# A lower bound on the energy of every unrestricted Hartree–Fock determinant with a given spin projection: one empty orbital and three lone pairs of NF at 1.50 Å

NF, with its nuclei 1.50 Å apart along z. We keep 6 electrons in 4 localized RHF/cc-pVTZ orbitals, and freeze the other 10. Filled in the mean field: 1 = s(F), 2 = p(F), 3 = s(N). Empty: 4 = p(N).

H = Σ h_pq E_pq + ½ Σ (pq|rs) (E_pq E_rs − δ_qr E_ps), where E_pq = a†_p↑ a_q↑ + a†_p↓ a_q↓. It is defined by these rounded integrals, in units of 10 millihartree, with h_pq = h_qp and (pq|rs) = (qp|rs) = (rs|pq). Any others are zero.
h11 = −444, h22 = −364, h33 = −288, h44 = −254, h13 = −2, h24 = 23
(11|11) = 97, (11|22) = 83, (11|33) = 28, (11|44) = 33, (22|22) = 84, (22|33) = 32, (22|44) = 37, (33|33) = 73, (33|44) = 67, (44|44) = 71
(12|12) = 15, (14|14) = 1, (23|23) = 1, (24|24) = 5, (34|34) = 13
(11|13) = 1, (11|24) = −13, (22|24) = −12, (33|13) = −1, (33|24) = 7, (44|13) = −1, (44|24) = 7
(12|14) = −4, (12|34) = 1, (14|34) = −1, (23|34) = 2

Proved bounds are rounded outwards, and the gaps between them come from the printed numbers. Means, estimates and other approximate numbers below are rounded one at a time, so a list of them can miss its exact total in the last digit, and one that shows as zero may just be small.

Let E be the lowest energy of any single determinant with three up and three down electrons, whose orbitals are real combinations of these and may differ between the spins. A self-consistent field calculation finds only a stationary point. The aim is to prove how far below it the global minimum can be.

## The energy as a quadratic polynomial

A determinant is described by a density matrix γ for each spin, which is symmetric, has γ² = γ, and has the number of electrons as its trace. The mean-field determinant |2220⟩ has the energy −1398. If δ↑ and δ↓ are the changes in γ from it, and δ is their sum, the energy changes by exactly
Σ_σ tr F_σ δ_σ + ½ Σ (pq|rs) δ_pq δ_rs − ½ Σ_σ Σ (pr|qs) δ_σpq δ_σrs.
Its Fock matrix F_σpq = h_pq + Σ (pq|rs)(γ↑ + γ↓)_rs − Σ (pr|qs) γ_σrs is
for both spins: F11 = −140, F22 = −66, F33 = −96, F44 = 1, F13 = −2, F24 = 1
The exchange term makes this polynomial non-convex. But we may add Σ_σ tr Λ_σ (γ_σ² − γ_σ) for any symmetric matrices Λ, as that is zero for every determinant. It adds tr Λ δ² to the quadratic part. If that makes it positive definite, completing the square gives a lower bound. We settle for the first such bound that comes within 2 millihartree of our upper bound, if one does.

## The natural multipliers

To cancel the linear terms among the filled orbitals and among the empty ones, take Λ = γ (μ − F) γ + (1 − γ)(F − μ)(1 − γ), where μ is free because the trace of δ_σ is zero. That leaves only the elements of F between filled and empty orbitals, which vanish at a stationary point. Choose μ to make the quadratic part as positive as possible:
for both spins, μ = −26: Λ11 = 114, Λ22 = 40, Λ33 = 70, Λ44 = 27, Λ13 = 2

Two kinds of change are most likely to make the quadratic part negative, because they move the two spins oppositely and so cost no Coulomb energy. Let Δ = F_aa − F_ii, averaged over the spins that move. Rotating a filled orbital i towards an empty one a, with δ↑_ia = −δ↓_ia = x, gives 2x² (Δ − (ii|aa) − (ia|ia)). Moving occupation, with δ↑_aa = −δ↑_ii = −δ↓_aa = δ↓_ii = x, gives 2x² (Δ − ½ (ii|ii) − ½ (aa|aa) + (ia|ia)).

| i → a | Δ | bracket for rotating | bracket for moving occupation |
| --- | --- | --- | --- |
| 1 → 4 | 141 | 107 | 58 |
| 2 → 4 | 67 | 25 | −5.5 |
| 3 → 4 | 97 | 17 | 38 |

Here the quadratic part isn't positive. Its lowest eigenvalue, for tr δ↑² + tr δ↓² = 1, is about −8.2. For example, with the nonzero elements
δ↑22 = 1, δ↑44 = −1, δ↑24 = −1, δ↓22 = −1, δ↓44 = 1, δ↓24 = 1
it is −37. Either there is a lower determinant, or these multipliers are too weak to show that there isn't.

Going downhill numerically from 40 random starts finds nothing that is even a millihartree lower.

## Using the limits on the occupations

So far nothing says directly that each occupation lies between 0 and 1. The term (pp|pp) δ↑_pp δ↓_pp can then be negative even for a filled or an empty orbital, by taking one spin's occupation outside that range. But γ↑_pp γ↓_pp and (1 − γ↑_pp)(1 − γ↓_pp) are nonnegative, so we may subtract multiples of them, which cancels part of that term. Tuning for the most positive quadratic part, with a penalty on large multiples, and then rounding, subtract
52(1 − γ↑22)(1 − γ↓22) + 28 γ↑44 γ↓44

Use the same rule for Λ. Choose μ to make the quadratic part as positive as possible, and round:
for both spins, μ = −28: Λ11 = 112, Λ22 = 38, Λ33 = 68, Λ44 = 29, Λ13 = 2

An exact Cholesky factorization shows that the quadratic part is positive definite on traceless δ↑ and δ↓. Its lowest eigenvalue, for tr δ↑² + tr δ↓² = 1, is about 4.0. Completing the square on the linear terms that remain puts the polynomial's minimum at most 0.06 below −1398, so E ≥ −1398.06.

## What correlation adds

Let E′ be the lowest energy of any state of 6 electrons.

H is small enough to diagonalize numerically, so we use the ground state and its energy to choose a short trial state, allowing up to six configurations and 20 determinants in all. For an upper bound, mix these configurations, where |2220⟩ means a†_1↑ a†_1↓ a†_2↑ a†_2↓ a†_3↑ a†_3↓ acting on the vacuum, and so on:
φ1 = |2220⟩
φ2 = |2202⟩
φ3 = |2022⟩
The determinant |2220⟩ has the energy −2·444 − 2·364 − 2·288 + 97 + 84 + 73 + 4·83 + 4·28 + 4·32 − 2·15 − 2·1 = −1398. By the Slater–Condon rules, the lower triangle of ⟨φi|H + 1398|φj⟩ is
φ1: 0
φ2: 13, 96
φ3: 5, 1, 151
Take ψ′ = 50 φ1 − 7 φ2 − 2 φ3. Then ⟨ψ′|H + 1398|ψ′⟩ = −4764 and ⟨ψ′|ψ′⟩ = 2553, so E′ ≤ −1398 − 4764/2553 ≤ −1399.86.

So no such determinant comes within 1.8 of the true energy.

## Result

So −1398.06 ≤ E ≤ −1398.00 is proved for this Hamiltonian. No such determinant is more than 0.06 below the mean-field one.

# The same method for one empty orbital and three lone pairs of NF at 2.05 Å

NF, with its nuclei 2.05 Å apart along z. We keep 6 electrons in 4 localized RHF/cc-pVTZ orbitals, and freeze the other 10. Filled in the mean field: 1 = s(F), 2 = p(F), 3 = s(N). Empty: 4 = p(N).

H = Σ h_pq E_pq + ½ Σ (pq|rs) (E_pq E_rs − δ_qr E_ps), where E_pq = a†_p↑ a_q↑ + a†_p↓ a_q↓. It is defined by these rounded integrals, in units of 10 millihartree, with h_pq = h_qp and (pq|rs) = (qp|rs) = (rs|pq). Any others are zero.
h11 = −438, h22 = −350, h33 = −275, h44 = −227, h13 = −2, h24 = 11
(11|11) = 92, (11|22) = 86, (11|33) = 24, (11|44) = 25, (22|22) = 88, (22|33) = 24, (22|44) = 25, (33|33) = 71, (33|44) = 69, (44|44) = 72
(12|12) = 17, (24|24) = 1, (34|34) = 14
(11|24) = −6, (22|24) = −6, (33|13) = −1, (33|24) = 3, (44|13) = −1, (44|24) = 3
(12|14) = −2, (12|34) = 1, (23|34) = 1

Let E be the lowest energy of any single determinant with three up and three down electrons, whose orbitals are real combinations of these and may differ between the spins.

## The energy as a quadratic polynomial

The mean-field determinant |2220⟩ has the energy −1373.
Its Fock matrix F_σpq = h_pq + Σ (pq|rs)(γ↑ + γ↓)_rs − Σ (pr|qs) γ_σrs is
for both spins: F11 = −143, F22 = −59, F33 = −108, F44 = −4, F13 = −3

## The natural multipliers

Choose μ to make the quadratic part as positive as possible:
for both spins, μ = −26: Λ11 = 117, Λ22 = 33, Λ33 = 82, Λ44 = 22, Λ13 = 3

| i → a | Δ | bracket for rotating | bracket for moving occupation |
| --- | --- | --- | --- |
| 1 → 4 | 139 | 114 | 57 |
| 2 → 4 | 55 | 29 | −24 |
| 3 → 4 | 104 | 21 | 46.5 |

Here the quadratic part isn't positive. Its lowest eigenvalue, for tr δ↑² + tr δ↓² = 1, is about −14. For example, with the nonzero elements
δ↑22 = 1, δ↑44 = −1, δ↓22 = −1, δ↓44 = 1
it is −48. Either there is a lower determinant, or these multipliers are too weak to show that there isn't.

Going downhill numerically from 40 random starts finds nothing that is even a millihartree lower.

## Using the limits on the occupations

Tuning for the most positive quadratic part, with a penalty on large multiples, and then rounding, subtract
49(1 − γ↑22)(1 − γ↓22) + 30 γ↑44 γ↓44

Use the same rule for Λ. Choose μ to make the quadratic part as positive as possible, and round:
for both spins, μ = −28: Λ11 = 115, Λ22 = 31, Λ33 = 80, Λ44 = 24, Λ13 = 3

An exact Cholesky factorization shows that the quadratic part is positive definite on traceless δ↑ and δ↓. Its lowest eigenvalue, for tr δ↑² + tr δ↓² = 1, is about 4.3. There is no linear term, so E ≥ −1373.00.

## What correlation adds

Let E′ be the lowest energy of any state of 6 electrons.

H is small enough to diagonalize numerically, so we use the ground state and its energy to choose a short trial state, allowing up to six configurations and 20 determinants in all. For an upper bound, mix these configurations, where |2220⟩ means a†_1↑ a†_1↓ a†_2↑ a†_2↓ a†_3↑ a†_3↓ acting on the vacuum, and so on:
φ1 = |2220⟩
φ2 = |2202⟩
The determinant |2220⟩ has the energy −2·438 − 2·350 − 2·275 + 92 + 88 + 71 + 4·86 + 4·24 + 4·24 − 2·17 = −1373. By the Slater–Condon rules, the lower triangle of ⟨φi|H + 1373|φj⟩ is
φ1: 0
φ2: 14, 103
Take ψ′ = 20 φ1 − 3 φ2. Then ⟨ψ′|H + 1373|ψ′⟩ = −753 and ⟨ψ′|ψ′⟩ = 409, so E′ ≤ −1373 − 753/409 ≤ −1374.84.

So no such determinant comes within 1.84 of the true energy.

## Result

So it is proved that E = −1373 exactly: the mean-field determinant is the global minimum.

# The same method for one empty orbital and three lone pairs of NF at 2.95 Å

NF, with its nuclei 2.95 Å apart along z. We keep 6 electrons in 4 localized RHF/cc-pVTZ orbitals, and freeze the other 10. Filled in the mean field: 1 = s(F), 2 = p(F), 3 = s(N). Empty: 4 = p(N).

H = Σ h_pq E_pq + ½ Σ (pq|rs) (E_pq E_rs − δ_qr E_ps), where E_pq = a†_p↑ a_q↑ + a†_p↓ a_q↓. It is defined by these rounded integrals, in units of 10 millihartree, with h_pq = h_qp and (pq|rs) = (qp|rs) = (rs|pq). Any others are zero.
h11 = −422, h22 = −333, h33 = −255, h44 = −204, h24 = 2
(11|11) = 90, (11|22) = 86, (11|33) = 18, (11|44) = 18, (22|22) = 89, (22|33) = 18, (22|44) = 18, (33|33) = 71, (33|44) = 69, (44|44) = 73
(12|12) = 17, (34|34) = 14
(11|24) = −1, (22|24) = −1, (33|24) = 1, (44|24) = 1

Let E be the lowest energy of any single determinant with three up and three down electrons, whose orbitals are real combinations of these and may differ between the spins.

## The energy as a quadratic polynomial

The mean-field determinant |2220⟩ has the energy −1316.
Its Fock matrix F_σpq = h_pq + Σ (pq|rs)(γ↑ + γ↓)_rs − Σ (pr|qs) γ_σrs is
for both spins: F11 = −141, F22 = −53, F33 = −112, F44 = −8, F24 = 1

## The natural multipliers

Choose μ to make the quadratic part as positive as possible:
for both spins, μ = −26: Λ11 = 115, Λ22 = 27, Λ33 = 86, Λ44 = 18

| i → a | Δ | bracket for rotating | bracket for moving occupation |
| --- | --- | --- | --- |
| 1 → 4 | 133 | 115 | 51.5 |
| 2 → 4 | 45 | 27 | −36 |
| 3 → 4 | 104 | 21 | 46 |

Here the quadratic part isn't positive. Its lowest eigenvalue, for tr δ↑² + tr δ↓² = 1, is about −19. For example, with the nonzero elements
δ↑22 = 1, δ↑44 = −1, δ↓22 = −1, δ↓44 = 1
it is −72. Either there is a lower determinant, or these multipliers are too weak to show that there isn't.

Going downhill numerically from 40 random starts finds nothing that is even a millihartree lower.

## Using the limits on the occupations

Tuning for the most positive quadratic part, with a penalty on large multiples, and then rounding, subtract
49(1 − γ↑22)(1 − γ↓22) + 35 γ↑44 γ↓44

Use the same rule for Λ. Choose μ to make the quadratic part as positive as possible, and round:
for both spins, μ = −26: Λ11 = 115, Λ22 = 27, Λ33 = 86, Λ44 = 18

An exact Cholesky factorization shows that the quadratic part is positive definite on traceless δ↑ and δ↓. Its lowest eigenvalue, for tr δ↑² + tr δ↓² = 1, is about 1.7. Completing the square on the linear terms that remain puts the polynomial's minimum at most 0.08 below −1316, so E ≥ −1316.08.

## What correlation adds

Let E′ be the lowest energy of any state of 6 electrons.

H is small enough to diagonalize numerically, so we use the ground state and its energy to choose a short trial state, allowing up to six configurations and 20 determinants in all. For an upper bound, mix these configurations, where |2220⟩ means a†_1↑ a†_1↓ a†_2↑ a†_2↓ a†_3↑ a†_3↓ acting on the vacuum, and so on:
φ1 = |2220⟩
φ2 = |2202⟩
The determinant |2220⟩ has the energy −2·422 − 2·333 − 2·255 + 90 + 89 + 71 + 4·86 + 4·18 + 4·18 − 2·17 = −1316. By the Slater–Condon rules, the lower triangle of ⟨φi|H + 1316|φj⟩ is
φ1: 0
φ2: 14, 104
Take ψ′ = 20 φ1 − 3 φ2. Then ⟨ψ′|H + 1316|ψ′⟩ = −744 and ⟨ψ′|ψ′⟩ = 409, so E′ ≤ −1316 − 744/409 ≤ −1317.81.

So no such determinant comes within 1.73 of the true energy.

## Result

So −1316.08 ≤ E ≤ −1316.00 is proved for this Hamiltonian. No such determinant is more than 0.08 below the mean-field one.

# The same method for 5 electrons in 4 orbitals of the radical [C]1=NCC1 with its C1–C4 bond stretched to 1.90 Å

The radical C₃H₄N (SMILES [C]1=NCC1, with its heavy atoms numbered from the left), with its C1–C4 bond stretched from 1.50 to 1.90 Å. We keep 5 electrons in 4 delocalized ROHF/cc-pVDZ orbitals of the doublet, named by their main parts, and freeze the other 24. Filled in the mean field: 1 = σ(C1–C4) − sp(N), 2 = σ(C1–C4) + sp(N). Half filled: 3 = σ′(C1–C4). Empty: 4 = σ*(C1–C4).

H = Σ h_pq E_pq + ½ Σ (pq|rs) (E_pq E_rs − δ_qr E_ps), where E_pq = a†_p↑ a_q↑ + a†_p↓ a_q↓. It is defined by these rounded integrals, in units of 10 millihartree, with h_pq = h_qp and (pq|rs) = (qp|rs) = (rs|pq). Any others are zero.
h11 = −215, h22 = −203, h33 = −160, h44 = −156, h12 = 2, h13 = 5, h14 = −11, h23 = 5, h24 = −10, h34 = −22
(11|11) = 51, (11|22) = 42, (11|33) = 33, (11|44) = 38, (22|22) = 46, (22|33) = 36, (22|44) = 43, (33|33) = 40, (33|44) = 43, (44|44) = 53
(12|12) = 16, (13|13) = 5, (14|14) = 5, (23|23) = 7, (24|24) = 5, (34|34) = 10
(11|12) = −10, (11|13) = −4, (11|23) = 2, (11|24) = 5, (11|34) = 5, (22|12) = 3, (22|13) = −4, (22|14) = 3, (22|23) = −5, (22|24) = 3, (22|34) = 7, (33|12) = 5, (33|13) = 3, (33|14) = 1, (33|24) = −1, (33|34) = −3, (44|12) = 9, (44|13) = 2, (44|14) = 6, (44|23) = −2, (44|24) = 2, (44|34) = 2
(12|13) = 4, (12|14) = 6, (12|23) = −5, (12|34) = −1, (13|14) = 1, (13|23) = 3, (13|34) = −5, (14|23) = −2, (14|24) = 3, (14|34) = 2, (23|24) = 1, (23|34) = −5, (24|34) = 1

Let E be the lowest energy of any single determinant with three up and two down electrons, whose orbitals are real combinations of these and may differ between the spins.

## The energy as a quadratic polynomial

The mean-field determinant |22↑0⟩ has the energy −637.
Its Fock matrix F_σpq = h_pq + Σ (pq|rs)(γ↑ + γ↓)_rs − Σ (pr|qs) γ_σrs is
for spin up: F11 = −68, F22 = −60, F33 = −34, F44 = 29, F12 = −3, F13 = −2, F14 = 1, F24 = 1
for spin down: F11 = −63, F22 = −53, F33 = 6, F44 = 39, F13 = 1, F14 = −4, F24 = −4, F34 = −3

## The natural multipliers

Choose μ to make the quadratic part as positive as possible:
for spin up, μ = 7: Λ11 = 75, Λ22 = 67, Λ33 = 41, Λ44 = 22, Λ12 = 3, Λ13 = 2
for spin down, μ = −21: Λ11 = 42, Λ22 = 32, Λ33 = 27, Λ44 = 60, Λ34 = −3

When only one spin can move, either kind gives x² (Δ − (ii|aa) + (ia|ia)).

| i → a | Δ | bracket for rotating | bracket for moving occupation |
| --- | --- | --- | --- |
| 1 → 3, down only | 69 | 41 | 41 |
| 1 → 4 | 99.5 | 56.5 | 52.5 |
| 2 → 3, down only | 59 | 30 | 30 |
| 2 → 4 | 90.5 | 42.5 | 46 |
| 3 → 4, up only | 63 | 30 | 30 |

An exact Cholesky factorization shows that the quadratic part is positive definite on traceless δ↑ and δ↓. Its lowest eigenvalue, for tr δ↑² + tr δ↓² = 1, is about 4.7. Completing the square on the linear terms that remain puts the polynomial's minimum at most 1.02 below −637, so E ≥ −638.02.

## A lower determinant

Going downhill numerically from 40 random starts, and keeping the lowest result, leads to these orbitals, as unnormalized combinations of orbitals 1 to 4:
for spin up: (1, 0, 0, −0.04), (0, 1, 0, −0.05) and (0, 0, 1, 0)
for spin down: (1, 0, −0.02, 0.07) and (0, 1, 0.03, 0.1)
Its occupations are about (1.99, 1.99, 1.00, 0.02), and its mean of S² is about 0.78. Evaluating its energy exactly gives E ≤ −637.80, which is about 0.80 below the mean field.

Its Fock matrix, which the working uses unrounded, has these elements, apart from any that round to zero:
for spin up: F11 = −66.5, F22 = −59.3, F33 = −35, F44 = 29.9, F12 = −2.5, F13 = −1.8, F14 = 3.7, F23 = 0.7, F24 = 4.6, F34 = 0.2
for spin down: F11 = −63.6, F22 = −52.7, F33 = 7.7, F44 = 37.5, F12 = −0.5, F13 = 1.4, F14 = −7.6, F23 = −1.6, F24 = −9.1, F34 = −3.1

Use the same rule for Λ, about this determinant. Choose μ to make the quadratic part as positive as possible, and round:
for spin up, μ = 1: Λ11 = 67.6, Λ22 = 60.5, Λ33 = 36, Λ44 = 29.4, Λ12 = 2.6, Λ13 = 1.9, Λ14 = −1.7, Λ23 = −0.7, Λ24 = −1.7
for spin down, μ = −19: Λ11 = 45.2, Λ22 = 34.9, Λ33 = 26.7, Λ44 = 57.7, Λ12 = 1.3, Λ13 = −0.1, Λ14 = −0.8, Λ23 = 0.5, Λ24 = −2.1, Λ34 = −3

An exact Cholesky factorization shows that the quadratic part is positive definite on traceless δ↑ and δ↓. Its lowest eigenvalue, for tr δ↑² + tr δ↓² = 1, is about 6.2. Completing the square on the linear terms that remain puts the polynomial's minimum at most 0.01 below −637.8, so E ≥ −637.81.

## What correlation adds

Let E′ be the lowest energy of any state of 5 electrons.

H is small enough to diagonalize numerically, so we use the ground state and its energy to choose a short trial state, allowing up to six configurations and 20 determinants in all. For an upper bound, mix these configurations, where |22↑0⟩ means a†_1↑ a†_1↓ a†_2↑ a†_2↓ a†_3↑ acting on the vacuum, and so on:
φ1 = |22↑0⟩
φ2 = |2↑↑↓⟩ − |2↑↓↑⟩
φ3 = |↑2↑↓⟩ − |↑2↓↑⟩
φ4 = |20↑2⟩
φ5 = |↑↓↑2⟩ − |↓↑↑2⟩
φ6 = |02↑2⟩
The determinant |22↑0⟩ has the energy −2·215 − 2·203 − 160 + 51 + 46 + 4·42 + 2·33 + 2·36 − 2·16 − 5 − 7 = −637. By the Slater–Condon rules, the lower triangle of ⟨φi|H + 637|φj⟩ is
φ1: 0
φ2: 9, 130
φ3: 9, −12, 158
φ4: 5, −5, 0, 118
φ5: −6, 9, −3, 21, 298
φ6: 5, 6, −12, 16, 47, 161
Take ψ′ = 100 φ1 − 8 φ2 − 6 φ3 − 5 φ4 + 3 φ5 − 4 φ6. Then ⟨ψ′|H + 637|ψ′⟩ = −18770 and ⟨ψ′|ψ′⟩ = 10259, so E′ ≤ −637 − 18770/10259 ≤ −638.82.

So no such determinant comes within 1.01 of the true energy.

## Result

So −637.81 ≤ E ≤ −637.80 is proved for this Hamiltonian. No such determinant is more than 0.01 below the one that was found.